Free energy of a spin-1 Heisenberg cluster of six sites

Quantum spins a, b, c, d, e, f of size 1 have H = ΣJ S·S′ = a·b + b·c + b·e + b·f − 2 c·d. With ħ and Boltzmann's constant 1, bound F = −T ln Z at T = 2.

Bounds are rounded outwards (lower ones down, upper ones up), and the gaps between them come from the printed numbers.

There are 3⁶ = 729 states. With X = S(S + 1) = 2, the means mₙ of Hⁿ over them are m₁ = 0, m₂ = ΣJ²XX′/3 = (4×2² + 4×2²)/3 = 32/3 and, with no triangles, m₃ = −ΣJ³XX′/6 = −(4×2² − 8×2²)/6 = 8/3. Exact integer traces give the next ones as 2432/9, 440/3, 82592/9, 69160/9.

Adding angular momenta, b·(a + c + e + f) ≥ −5 and −2 c·d ≥ −2, so H ≥ −7. Likewise b·(a + c + e + f) ≤ 4 and −2 c·d ≤ 4, so H ≤ 8.

Z/729 is the mean over the spectrum of φ(x) = exp(−(1/2)x), whose derivatives alternate in sign. A Gauss, Radau or Lobatto rule replaces the spectrum by a few weighted nodes with the same first K moments. It fixes none, one or both of those two ends as nodes, and the others are the roots of an orthogonal polynomial. By Hermite's remainder it overestimates Z if it has a node at −7, and otherwise underestimates it.
K = 2: Radau gives (32/179) φ(−7) + (147/179) φ(32/21) ≈ 5.920 + 0.383, so F ≥ −16.866.
   Radau gives (6/7) φ(−4/3) + (1/7) φ(8) ≈ 1.669 + 0.003, so F ≤ −14.211.
K = 3: Lobatto gives (308/2745) φ(−7) + 0.8074 φ(3/17) + (481/5985) φ(8) ≈ 3.7157 + 0.7392 + 0.0015, so F ≥ −16.173.
   Gauss, from the roots of 12x² − 3x − 128, gives 0.5191 φ((3 − √6153)/24) + 0.4809 φ((3 + √6153)/24) ≈ 2.499 + 0.088, so F ≤ −15.084.
K = 4: Radau, from the roots of 1443x² − 4041x − 9784, gives 0.062863 φ(−7) + 0.6161 φ(−1.556) + 0.32107 φ(4.357) ≈ 2.082 + 1.341 + 0.036, so F ≥ −15.666.
   Radau, from the roots of 231x² + 468x − 1763, gives 0.37100 φ(−3.9555) + 0.5872 φ(1.929) + 0.04181 φ(8) ≈ 2.681 + 0.224 + 0.001, so F ≤ −15.316.
K = 5: Lobatto, from the roots of 9420x² − 6159x − 67439, gives 0.046488 φ(−7) + 0.49836 φ(−2.3686) + 0.42900 φ(3.0225) + 0.026152 φ(8) ≈ 1.539 + 1.629 + 0.095 + 0.0005, so F ≥ −15.549.
   Gauss, from the roots of 2103x³ − 684x² − 53105x + 1688, gives 0.21921 φ(−4.8815) + 0.5776 φ(0.03177) + 0.2032 φ(5.175) ≈ 2.517 + 0.568 + 0.015, so F ≤ −15.446.
K = 6: Radau, from the roots of x³ − 3.599x² − 16.08x + 23.00, gives 0.03315 φ(−7) + 0.3448 φ(−3.323) + 0.4833 φ(1.212) + 0.1387 φ(5.710) ≈ 1.098 + 1.816 + 0.264 + 0.008, so F ≥ −15.501.
   Radau, from the roots of x³ + 2.29724x² − 19.9389x − 19.2123, gives 0.15653 φ(−5.3520) + 0.5281 φ(−0.9063) + 0.2988 φ(3.961) + 0.01657 φ(8) ≈ 2.274 + 0.831 + 0.041 + 0.0003, so F ≤ −15.475.

Twenty traces took 0.3 s. Gaps are relative to −T ln 729 − F, which is 2.31 at the last row's midpoint, and K = 11 is skipped.
K | F ≥ | F ≤ | gap
6 | −15.501 | −15.475 | 1.1%
7 | −15.4923 | −15.4866 | 0.25%
8 | −15.4898 | −15.4886 | 0.052%
9 | −15.48928 | −15.48907 | 0.0091%
10 | −15.489172 | −15.489138 | 0.0015%
12 | −15.48915812 | −15.48915744 | 2.9×10⁻⁵%
For the lower bound at K = 6, the bond-by-bond floor −10 gives −15.532, and the floor −6.94 from a certified diagonalization gives −15.501.

Lieb's coherent-state bounds put Z/729 between those of classical spins of lengths S and S + 1. On this tree they are products of sinh(u)/u over bonds, where u is |J|/T times the two lengths. The shorter spins have u = 1/2 (×4), 1 and the longer ones 2 (×4), 4, so −21.79 ≤ F ≤ −13.83.

The susceptibility has χT = tr M²e^(−H/T)/Z, with M = ΣSᶻ. The same rules bound that trace, on the spectrum weighted by M², and it is divided by the opposite bound on Z. The mean of M² over all states is ΣX/3 = 4, that of M²H is (2/9)ΣJXX′ = 16/9, and higher powers of H give 1184/27, 48, 33200/27, 140624/81. With K = 12:
T | F ≥ | F ≤ | χT ≥ | χT ≤
8 | −53.388 | −53.387 | 3.793 | 3.794
4 | −27.633 | −27.632 | 3.645 | 3.646
2 | −15.490 | −15.489 | 3.602 | 3.603
1 | −10.285 | −10.284 | 4.199 | 4.203
1/2 | −8.29 | −8.26 | 5.25 | 5.64